Raising a 2-RDM bound without knowing the answer: 10 electrons in 8 orbitals of Fe(OH)₂

Fe(OH)₂, linear at the metal. It lies in the yz plane. We keep 10 electrons in 8 delocalized ROHF/def2-SVP orbitals of the triplet, named by their main parts, and freeze the other 34. Filled in the mean field: 1 = d(Fe), 2 = p(O2), 3 = d(Fe) + p′(O2) − p(O4), 4 = p′(O2) + p(O4). Half filled: 5 = dxy(Fe), 6 = dxz(Fe). Empty: 7 = sd(Fe), 8 = sd′(Fe).

H = Σ h_pq E_pq + ½ Σ (pq|rs)(E_pq E_rs − δ_qr E_ps), where E_pq = a_p†a_q + b_p†b_q, and a and b annihilate up and down electrons. Our bounds are for this finite model, defined by these rounded integrals, with h_pq = h_qp, (pq|rs) = (qp|rs) = (rs|pq) and all others zero. Repulsion integrals under 15 were replaced by their mean field. All energies are in millihartree.
h11 = −4725, h22 = −3911, h33 = −3554, h44 = −3364, h55 = −4858, h66 = −4833, h77 = −3228, h88 = −4264, h12 = −120, h13 = −322, h14 = 98, h15 = 103, h16 = −1, h17 = −86, h18 = −124, h23 = −170, h24 = 115, h25 = 66, h26 = 2, h27 = −84, h28 = 128, h34 = −428, h35 = −265, h36 = 2, h45 = 81, h46 = −1, h57 = 33, h58 = −6, h78 = 844
(11|11) = 780, (11|22) = 329, (11|33) = 349, (11|44) = 297, (11|55) = 785, (11|66) = 802, (11|77) = 433, (11|88) = 656, (22|22) = 664, (22|33) = 403, (22|44) = 391, (22|55) = 320, (22|66) = 306, (22|77) = 258, (22|88) = 337, (33|33) = 416, (33|44) = 415, (33|55) = 353, (33|66) = 338, (33|77) = 270, (33|88) = 354, (44|44) = 426, (44|55) = 299, (44|66) = 283, (44|77) = 251, (44|88) = 317, (55|55) = 908, (55|66) = 839, (55|77) = 451, (55|88) = 714, (66|66) = 910, (66|77) = 456, (66|88) = 697, (77|77) = 332, (77|88) = 410, (88|88) = 652
(12|12) = 30, (13|13) = 52, (14|14) = 16, (15|15) = 29, (16|16) = 19, (17|17) = 15, (18|18) = 28, (23|23) = 29, (24|24) = 35, (28|28) = 23, (34|34) = 243, (35|35) = 23, (56|56) = 35, (58|58) = 23, (67|67) = 15, (68|68) = 29, (78|78) = 82
(11|12) = 71, (11|13) = 137, (11|15) = −24, (11|17) = 29, (11|18) = 31, (11|23) = 24, (11|25) = −16, (11|27) = 20, (11|28) = −50, (11|35) = 73, (11|57) = −16, (11|78) = −178, (22|12) = −74, (22|13) = −35, (22|14) = −49, (22|23) = 46, (22|24) = −67, (22|28) = 56, (22|34) = 206, (22|35) = −19, (22|45) = −40, (22|78) = −17, (33|13) = −21, (33|34) = 16, (33|35) = −17, (33|78) = −25, (44|12) = −15, (44|13) = −36, (44|28) = 18, (44|35) = −27, (55|12) = 72, (55|13) = 139, (55|15) = −27, (55|17) = 22, (55|18) = 48, (55|23) = 20, (55|25) = −16, (55|27) = 22, (55|28) = −58, (55|35) = 92, (55|57) = −16, (55|78) = −205, (66|12) = 80, (66|13) = 150, (66|15) = −19, (66|17) = 36, (66|18) = 25, (66|23) = 22, (66|25) = −16, (66|27) = 22, (66|28) = −61, (66|35) = 87, (66|78) = −199, (77|12) = 28, (77|13) = 51, (77|28) = −25, (77|35) = 33, (77|78) = −78, (88|12) = 49, (88|13) = 95, (88|15) = −24, (88|17) = 21, (88|18) = 27, (88|27) = 23, (88|28) = −45, (88|35) = 57, (88|78) = −174
(12|13) = 30, (12|28) = −21, (12|34) = −49, (12|78) = −25, (13|28) = −21, (13|35) = 30, (13|78) = −48, (14|34) = −60, (23|34) = 49, (24|34) = −64, (28|34) = 33, (28|78) = 25, (34|45) = −48, (35|78) = −29

We want a good lower bound on the energy E of the lowest triplet, and will compare with a trial state only at the end. The variational 2-RDM (two-electron reduced density matrix) lower bound, or bootstrap, is a semidefinite program. Its unknowns are the one- and two-body moments (expectation values), and it minimizes ⟨H⟩ under conditions that the true state meets. The moments that it finds, the minimizer, need not be those of any state. They can be taken real, and averaged over spin rotations. For an open shell, averaging over rotations makes the program smaller but the bound weaker. We start with the sum rules ⟨N⟩ = 10, ⟨E_pq N⟩ = 10⟨E_pq⟩ and ⟨S²⟩ = 2, and with ⟨O†O⟩ ≥ 0 for every O that removes two electrons (the P condition), adds two (Q) or moves one (G). At each step we try further conditions, going on to larger ones, up to a limit, if none gains much. We shortlist them by their results, and from that list keep the cheapest that gains at least three quarters as much as the best.

For orbital 1, say, α1 = a1†a1, β1 = b1†b1, α1′ = 1 − α1, n1 = E11, m1 = 2 − n1, q1 = n1 − 1, S1 is its spin, and s1 projects on single occupation. Numbers are computed in floating point unless they are called proved. Proved bounds are rounded outwards. Unproved energies and gains can be off by 1 in their last digit, as we round them so that they add up. Working uses the printed numbers, an expectation value given without working uses the unrounded moments, and a 0 may be a small number rounded.

Step 1. P, Q and G give −22928.691. We show a few of the moments, rounded, in units of 10⁻⁴.
moment | meaning | minimizer
m1 | holes in d(Fe) | 7605
n7 | electrons in sd(Fe) | 6488
n8 | electrons in sd′(Fe) | 2985
m1n7 | holes in d(Fe) times electrons in sd(Fe) | 4696
m1q6 | holes in d(Fe) times excess electrons in dxz(Fe) | 3222
m1n8 | holes in d(Fe) times electrons in sd′(Fe) | 2564
S5·S7 | spin correlation of dxy(Fe) and sd(Fe) | −2166
S5·S6 | spin correlation of dxy(Fe) and dxz(Fe) | 1073
S1·S5 | spin correlation of d(Fe) and dxy(Fe) | 897
E87 | an electron from sd(Fe) to sd′(Fe) | −3439
E31 | an electron from d(Fe) to orbital 3 | −2461
E65² | a pair from dxy(Fe) to dxz(Fe) | −2231

Erdahl's T1 condition is ⟨O†O + OO†⟩ ≥ 0 for any sum O of products of three annihilators. The three-body terms cancel. T2 is like T1, but for products of a creator followed by two annihilators. The negative eigenvalues of the whole T1 matrix, over spin orbitals, add up to −15546 in those units, with most weight on products of the orbitals 567 (9%), 667 (6%), 357 (4%) and 157 (4%). Those of T2 add up to −51868, led by 5†56 (3%), 5†67 (2%), 6†57 (2%) and 8†78 (2%).

To find the numbered tests, we scan thousands of simple inequalities at the minimizer, and pick a few that it breaks, favouring short ones with a large estimated gain.

(1) An orbital that is empty or doubly occupied acts as a spin ½ (Anderson's pseudospin), which adding a pair flips. W = ¼[(n5 − 1)(n6 − 1) − (E56² + E65²)] is a product of the pseudospins of dxy(Fe) and dxz(Fe). It is ¼ or −¾ if neither is singly occupied, and otherwise 0. So W ≤ ¼(1 − s5).
⟨¼(1 − s5) − W⟩ = ⟨¼ − ¼ s5 − ¼ q5q6 + ½ E65²⟩ = 2500 − ¼(6802) − ¼(−253) + ½(−2231) ≈ −253, which is impossible.

(2) X = β4′ + α6 − α4′ takes integer values, so X(X − 1) ≥ 0.
⟨½X(X − 1)⟩ = ⟨α4′ − α4′β4′ − α4′α6 + β4′α6⟩ = 100 − 50 − 99 + 4 = −45, which is impossible.

T2′ extends T2 by letting each of its two squares add its own single annihilators, on any of the same orbitals, to O. Three sets in braces give the orbitals for each of O's three factors. Doublet or quartet limits O to that spin. We can ask that a few orbitals have a positive reduced density matrix, with only the electron numbers and spins that the other orbitals can complete. Its higher moments are new unknowns, shared with any other condition on those orbitals.
A condition's cost is its number of Lagrange multipliers: one for an equation or inequality, and r(r + 1)/2 for each spin block with r rows, which makes 6304 for P, Q and G. Its least eigenvalue is that of its matrix at the current minimizer, in the moments' units, with a row for each distinct product of operators. Its gain is the rise in the bound when we add it and solve again. A density matrix has a row for each allowed state. Higher moments are chosen to make the least eigenvalue as large as possible, even where kept conditions share them.
To search for good orbitals for a type of condition, we estimate the gains of many choices, solve with up to three of the most promising, and list the best. Other candidates may just take the orbitals of a numbered test. In all we solve with 11 conditions, and list 8.
condition | cost | least eigenvalue | gain
(1) alone | 1 | – | 0.176
density matrix of {4,6} | 15 | −11 | 0.095
density matrix of {5,6} | 15 | −251 | 1.051
density matrix of {5,6,7} | 104 | −82 | 4.393
density matrices of {1,5,6}, {1,7,8}, {5,6,7} and {5,7,8} | 416 | −82 | 10.257
T1 on {1,5,6}{1,5,6}{2,3,6,7,8} | 994 | −989 | 6.221
quartet T2 on {5,7,8}†{1,3,5,7,8}{2,3,5,7,8} | 1035 | −271 | 4.509
T2′ on {1,5,6,7}†{5,6,7}{5,6,7} | 1068 | −1085 | 3.000
We keep the density matrices of {1,5,6}, {1,7,8}, {5,6,7} and {5,7,8}, and the bound rises to −22918.434.

Step 2. The unit is now 10⁻³. From here on we mostly pick moments that have changed a lot, or that a test below depends on.
moment | meaning | last minimizer | minimizer
S1·S6 | spin correlation of d(Fe) and dxz(Fe) | 82 | 100
S5·S7 | spin correlation of dxy(Fe) and sd(Fe) | −217 | −161
S6·S7 | spin correlation of dxz(Fe) and sd(Fe) | 73 | −14
E71q6 | an electron from d(Fe) to sd(Fe), times excess electrons in dxz(Fe) | −162 | −233
E83E17 | electrons from orbital 3 to sd′(Fe) and from sd(Fe) to d(Fe) | −19 | −53

The negative eigenvalues of T1 add up to −1048, led by 567 (8%), 667 (6%), 157 (5%) and 568 (4%). Those of T2 add up to −3392, led by 5†56 (2%), 5†15 (1%), 5†67 (1%) and 7†11 (1%).

(3) This tests the amplitude for moving an electron from dxy(Fe) to sd(Fe) with the T1 operators u = a6b6a7, v = a5a6b6 and w = a1a6b6, writing (u,v) for ⟨u†v + vu†⟩.
(u,u) = ⟨α6β6α7 + α6′β6′α7′⟩ = ⟨1 − α6 − β6 − α7 + α6β6 + α6α7 + β6α7⟩ = 1000 − 639 − 639 − 316 + 343 + 171 + 181 = 101
(v,v) = ⟨α5α6β6 + α5′α6′β6′⟩ = ⟨1 − α5 − α6 − β6 + α5α6 + α5β6 + α6β6⟩ = 1000 − 413 − 639 − 639 + 282 + 206 + 343 = 140
(w,w) = ⟨α1α6β6 + α1′α6′β6′⟩ = ⟨α1′ − α1′α6 − α1′β6 + α6β6⟩ = 400 − 248 − 315 + 343 = 180
(u,v) = ⟨−a7†a5 + a7†a5α6 + a7†a5β6⟩ = −(−87) + (−111) + (−89) = −113
(u,w) = ⟨−a7†a1 + a7†a1α6 + a7†a1β6⟩ = −(−26) + (−74) + (−68) = −116
(v,w) = ⟨−a5†a1 + a5†a1α6 + a5†a1β6⟩ = −(−54) + (−30) + (−36) = −12
For O = 4u + 3v + 2w, (O,O) = 16(101) + 9(140) + 4(180) + 24(−113) + 16(−116) + 12(−12) = −1116, which is impossible.

(4) While dxz(Fe) holds one electron, the other orbitals have spin ½ or 3/2, to make 1 in all. Then S6·S = ½(S² + S6² − (S − S6)²) is 1 or −½. So S6·S ≤ s6.
⟨S6·S⟩ = ⟨¾ s6 + S1·S6 + S2·S6 + S3·S6 + S4·S6 + S5·S6 + S6·S7 + S6·S8⟩ = ¾(593) + 100 + (−24) + (−36) + (−9) + 114 + (−14) + 51 ≈ 627
⟨s6 − S6·S⟩ = 593 − 627 = −34, which is impossible.

Braces limit O to some orbitals. The Brillouin conditions are ⟨[H, E_pq]⟩ = 0, which holds in any eigenstate.
We solve with 13 conditions, and list 10.
condition | cost | least eigenvalue | gain
(3) alone | 1 | – | 0.664
(4) for every choice of orbitals | 8 | – | 0.185
Brillouin conditions | 28 | – | 0.604
T1 on {1,5,6,7} | 220 | −49 | 1.113
quartet T2 on {2,3,5,8}†{2,7,8}{3,7,8} | 300 | −6.1 | 0.210
T1 on {6}{1,5,6}{2,3,5,6,7,8} | 370 | −74 | 3.194
density matrices of {1,3,5}, {1,5,7}, {2,4,6} and {4,5,6} | 416 | −3.1 | 1.351
density matrix of {1,5,7,8} | 879 | −1.6 | 7.391
T1 on {1,5,6}{1,5,6}{2,3,6,7,8} | 994 | −75 | 3.550
T2′ on {3,5,7,8}†{6}{1,5,7,8} | 1126 | −65 | 1.579
We keep the density matrix of {1,5,7,8}, and the bound rises to −22911.043.

Step 3.
moment | meaning | last minimizer | minimizer
m4 | holes in orbital 4 | 14 | 11
S1·S7 | spin correlation of d(Fe) and sd(Fe) | −54 | −17
S1·S8 | spin correlation of d(Fe) and sd′(Fe) | −16 | 6
S4·S6 | spin correlation of orbital 4 and dxz(Fe) | −9 | −8
E31 | an electron from d(Fe) to orbital 3 | −274 | −268

The negative eigenvalues of T1 add up to −596, led by 567 (11%), 568 (7%), 278 (5%) and 667 (5%). Those of T2 add up to −1879, led by 6†38 (2%), 6†28 (2%), 3†13 (2%) and 3†36 (2%).

(5) The spin of orbital 4 can't pair fully with dxy(Fe) and dxz(Fe) at once. They have spin j ≤ 1, and its product with a spin ½ is at least −(j + 1)/2. So S4·(S5 + S6) ≥ −s4.
⟨s4 + S4·S5 + S4·S6⟩ = 6 + (−5) + (−8) = −7, which is impossible.

We solve with 18 conditions, and list 12.
condition | cost | least eigenvalue | gain
Brillouin conditions | 28 | – | 0.362
density matrix of {4,5,6} | 104 | −0.26 | 0.078
density matrices of {2,4,6}, {4,5,6}, {4,6,7} and {4,6,8} | 416 | −0.26 | 0.078
quartet T2 on {2,3,5,6,7}†{2,7,8}{3,7,8} | 465 | −7.2 | 0.253
doublet T2 on {3,5,7,8}†{6}{1,5,7,8} | 528 | −23 | 0.485
density matrix of {1,3,5,6} | 879 | −0.64 | 2.919
T1 on {1,5,6}{1,5,6}{2,3,6,7,8} | 994 | −56 | 1.935
density matrices of {1,3,5,6} and {1,3,5,7} | 1758 | −0.65 | 4.853
T1 on {2,3,6}{5,6,7}{1,5,6,8} | 1816 | −57 | 2.525
T1 on {1,2,5,6,7,8} | 2695 | −60 | 3.076
T2′ on {1,2,3,5,7,8}†{6}{1,2,3,5,7,8} | 4407 | −36 | 1.455
T1 on {1,5,7,8}{3,5,6,7}{1,2,3,5,6} | 4566 | −62 | 3.919
We keep the density matrices of {1,3,5,6} and {1,3,5,7}, and the bound rises to −22906.190.

Step 4.
moment | meaning | last minimizer | minimizer
s6 | dxz(Fe) singly occupied | 544 | 473
S3·S6 | spin correlation of orbital 3 and dxz(Fe) | −39 | 6
S4·S5 | spin correlation of orbital 4 and dxy(Fe) | −5 | −6
S4·S8 | spin correlation of orbital 4 and sd′(Fe) | −3 | −4
E21 | an electron from d(Fe) to p(O2) | −145 | −151

The negative eigenvalues of T1 add up to −547, led by 567 (12%), 568 (8%), 278 (7%) and 167 (4%). Those of T2 add up to −1528, led by 6†28 (3%), 5†28 (2%), 2†27 (2%) and 8†68 (2%).

(6) While orbital 4 holds one electron, the other orbitals have spin ½ or 3/2, to make 1 in all. Then S4·S = ½(S² + S4² − (S − S4)²) is 1 or −½. So S4·S ≥ −½ s4.
⟨S4·S⟩ = ⟨¾ s4 + S1·S4 + S2·S4 + S3·S4 + S4·S5 + S4·S6 + S4·S7 + S4·S8⟩ = ¾(8) + (−4) + (−1) + 0 + (−6) + (−8) + (−1) + (−4) = −18
⟨½ s4 + S4·S⟩ = ½(8) + (−18) = −14, which is impossible.

We solve with 8 conditions, and list 6.
condition | cost | least eigenvalue | gain
(6) alone | 1 | – | 0.173
(6) for every choice of orbitals | 8 | – | 0.174
density matrices of {2,4,6}, {3,4,6}, {4,5,6} and {4,6,8} | 416 | −0.19 | 0.080
density matrix of {1,2,7,8} | 879 | −0.25 | 2.751
T1 on {1,5,7,8}{3,5,6,7}{1,2,3,5,6} | 4566 | −74 | 2.829
T2′ on {1,2,5,6,7,8}†{2,7,8}{3,7,8} | 5517 | −9.9 | 0.613
We keep the density matrix of {1,2,7,8}, and the bound rises to −22903.439.

We stop here, as the program now has too many unknowns.

How much is still missing? The bound has risen by 25.252, while the sum of T2's negative eigenvalues, in units of 10⁻³, has gone from −5187 to −1084. But that sum can't see what T2 itself misses, so a small one doesn't mean a small gap. To know, we need an upper bound.
A configuration lists the number of electrons in each orbital. The upper bound comes from a trial state, here the lowest triplet eigenvector, at −22887.705. Its main configurations, with their weights rounded down, are 12221200 57.6%, 12220210 10.8%, 22121200 7.2%, 12220201 5.9%, 02221210 3.4%, 22221100 2.3%. So the gap was 40.986 and is now 15.734, with 62% of it closed.

These four additions cost 3932. Leaving out each addition in turn would lose 1.516, 6.818, 5.502 and 2.751. For comparison, P, Q and G would leave 25.278 with all of T1 at a cost of 15792, or 11.806 with all of T2′ at a cost of 164856.

For the member of the multiplet with Sz = S, which S₊ annihilates, instead of the average over rotations, P, Q and G alone would cost 18200 and leave an energy gap of 8.449.

For the conditions that we kept, the Lagrange multipliers write H as a constant plus terms with nonnegative expectation values (a sum-of-squares certificate, too long to print). Rounding them and the trial state, checking in exact arithmetic and rounding the result outwards proves −22903.440 ≤ E ≤ −22887.704.
Evaluating the certificate in the trial state shows where the remaining gap is, rounded so as to add up: 1.840 in P, 2.303 in Q, 5.867 in G, 1.368 in the density matrices of {1,5,6}, {1,7,8}, {5,6,7} and {5,7,8}, 1.226 in the density matrix of {1,5,7,8}, 2.213 in the density matrices of {1,3,5,6} and {1,3,5,7} and 0.917 in the density matrix of {1,2,7,8}.